Counting the levels of ON¹⁴⁺ under −32/9 at R = 1.5

An electron in ℝ³ has H = −½Δ − 8/r_A − 7/r_B in atomic units, with A and B fixed 1.5 apart. How many states, not counting spin, lie below E = −32/9?

Intervals for energies are rounded outwards (lower ends down, upper ends up). The percentage comes from the printed numbers.

The united atom, of charge 15, has n < 45/8 there, or 1 + 4 + 9 + 16 + 25 = 55 states. The classical phase space holds 53.6. None of this is a proof.

With ξ = (r_A+r_B)/1.5, η = (r_B−r_A)/1.5 and axial angular momentum ±m, 2r_Ar_B(H + 32/9) splits into
X = −∂(ξ²−1)∂ + m²/(ξ²−1) + 4(ξ²−1) − 22.5ξ and Y = −∂(1−η²)∂ + m²/(1−η²) + 4(1−η²) − 1.5η.
Its positive prefactor keeps the number of negative directions, so each pair of eigenvalues with αᵢ + βⱼ < 0 is one level under −32/9, whose united-atom name has l = j+m and n = i+l+1. On Laguerre and Legendre series X and Y are diagonal plus squares. Dropping all squares gives αᵢ ≥ 4(2i+m+1) − m²/4 − 48.515625 and βⱼ ≥ l(l+1) − 1.5. Keeping the squares among the first N and L coefficients raises these floors, and setting the other coefficients to zero gives ceilings. That brackets the number of levels at each m:
N | L | m=0 | m=1 | m=2 | m=3 | m=4 | m≥5 | states | time
0 | 0 | 0–31 | 0–21 | 0–14 | 0–8 | 0–3 | 0–1 | 0–125 | 1 ms
2 | 3 | 6–28 | 6–18 | 5–11 | 2–5 | 1 | 0 | 34–98 | 6 ms
3 | 5 | 12–25 | 9–16 | 5–6 | 3 | 1 | 0 | 48–77 | 8 ms
4 | 7 | 15–21 | 9–11 | 5 | 3 | 1 | 0 | 51–61 | 10 ms
5 | 9 | 16–18 | 9 | 5 | 3 | 1 | 0 | 52–54 | 10 ms
6 | 12 | 16 | 9 | 5 | 3 | 1 | 0 | 52 | 20 ms

Here are the eigenvalues, each certified to a unit in its last place, and the last β with which each α has a negative sum. All of them grow with m, so the first empty m ends the list.
m = 0: α = −30.6, −23.0, −15.9, −5.9, 6.5, …; β = 1.8, 4.0, 8.1, 14.0, 22.0, 32.0, …. −30.6 pairs up to 22.0 (1sσ to 5gσ); −23.0 pairs up to 22.0 (2sσ to 6gσ); −15.9 pairs up to 14.0 (3sσ to 6fσ); −5.9 pairs up to 4.0 (4sσ, 5pσ).
m = 1: α = −30.2, −21.3, −11.9, −0.5, …; β = 4.9, 8.3, 14.2, 22.1, 32.1, …. −30.2 pairs up to 22.1 (2pπ to 5gπ); −21.3 pairs up to 14.2 (3pπ to 5fπ); −11.9 pairs up to 8.3 (4pπ, 5dπ).
m = 2: α = −29.4, −19.2, −8.1, …; β = 9.3, 14.6, 22.4, 32.3, …. −29.4 pairs up to 22.4 (3dδ to 5gδ); −19.2 pairs up to 14.6 (4dδ, 5fδ).
m = 3: α = −28.3, −16.8, −4.4, …; β = 15.5, 22.9, 32.6, …. −28.3 pairs up to 22.9 (4fφ, 5gφ); −16.8 pairs up to 15.5 (5fφ).
m = 4: α = −27.0, −14.3, …; β = 23.6, 33.1, …. −27.0 pairs up to 23.6 (5gγ).
m = 5: α = −25.4, …; β = 33.7, …. No sum is negative.
That makes exactly 16 + 2×(9 + 5 + 3 + 1) = 52 states.

Compared with the united atom, 6fσ and 6gσ have sunk below −32/9 while 5sσ, 5pπ and 5dδ have risen above −32/9. The last level in is 5fφ, in [−3.70, −3.69], and the first out is 6gπ, in [−3.44, −3.43]. Phase space was 3.1% too high.

At R = 3, X's last terms become 16(ξ²−1) − 45ξ, and Y's 16(1−η²) − 3η.
m = 0: α = −44.0, −34.3, −19.8, −1.9, …; β = 4.3, 9.4, 15.8, 20.6, 28.4, 38.3, 50.2, …. −44.0 pairs up to 38.3 (1sσ to 6hσ); −34.3 pairs up to 28.4 (2sσ to 6gσ); −19.8 pairs up to 15.8 (3sσ to 5dσ).
m = 1: α = −41.2, −28.2, −11.8, 7.8, …; β = 11.5, 15.5, 21.3, 28.7, 38.5, 50.3, …. −41.2 pairs up to 38.5 (2pπ to 6hπ); −28.2 pairs up to 21.3 (3pπ to 5fπ); −11.8 pairs up to 11.5 (4pπ).
m = 2: α = −37.5, −22.2, −3.9, …; β = 18.4, 22.5, 29.7, 39.2, …. −37.5 pairs up to 29.7 (3dδ to 5gδ); −22.2 pairs up to 18.4 (4dδ).
m = 3: α = −33.4, −16.0, …; β = 25.6, 31.3, 40.3, …. −33.4 pairs up to 31.3 (4fφ, 5gφ).
m = 4: α = −28.9, …; β = 34.2, …. No sum is negative.
That makes exactly 14 + 2×(9 + 4 + 2) = 44 states. From R = 1.5, the list gains 6hπ and 6hσ but loses 4sσ, 5gγ, 5fφ, 5fδ, 5dπ, 5pσ and 6fσ.

At R = 6, X's last terms become 64(ξ²−1) − 90ξ, and Y's 64(1−η²) − 6η.
m = 0: α = −79.5, −54.8, −25.2, 8.3, …; β = 9.4, 20.6, 37.7, 46.9, 59.6, 66.5, 77.4, 90.3, …. −79.5 pairs up to 77.4 (1sσ to 7iσ); −54.8 pairs up to 46.9 (2sσ to 5fσ); −25.2 pairs up to 20.6 (3sσ, 4pσ).
m = 1: α = −68.5, −41.1, −9.4, …; β = 24.7, 35.0, 50.3, 58.1, 68.1, 77.7, …. −68.5 pairs up to 68.1 (2pπ to 6hπ); −41.1 pairs up to 35.0 (3pπ, 4dπ).
m = 2: α = −57.1, −27.3, …; β = 39.9, 49.2, 62.3, …. −57.1 pairs up to 49.2 (3dδ, 4fδ).
m = 3: α = −45.5, …; β = 55.1, …. No sum is negative.
That makes exactly 13 + 2×(7 + 2) = 31 states. From R = 1.5, the list gains 6hπ, 6hσ and 7iσ but loses 15 levels.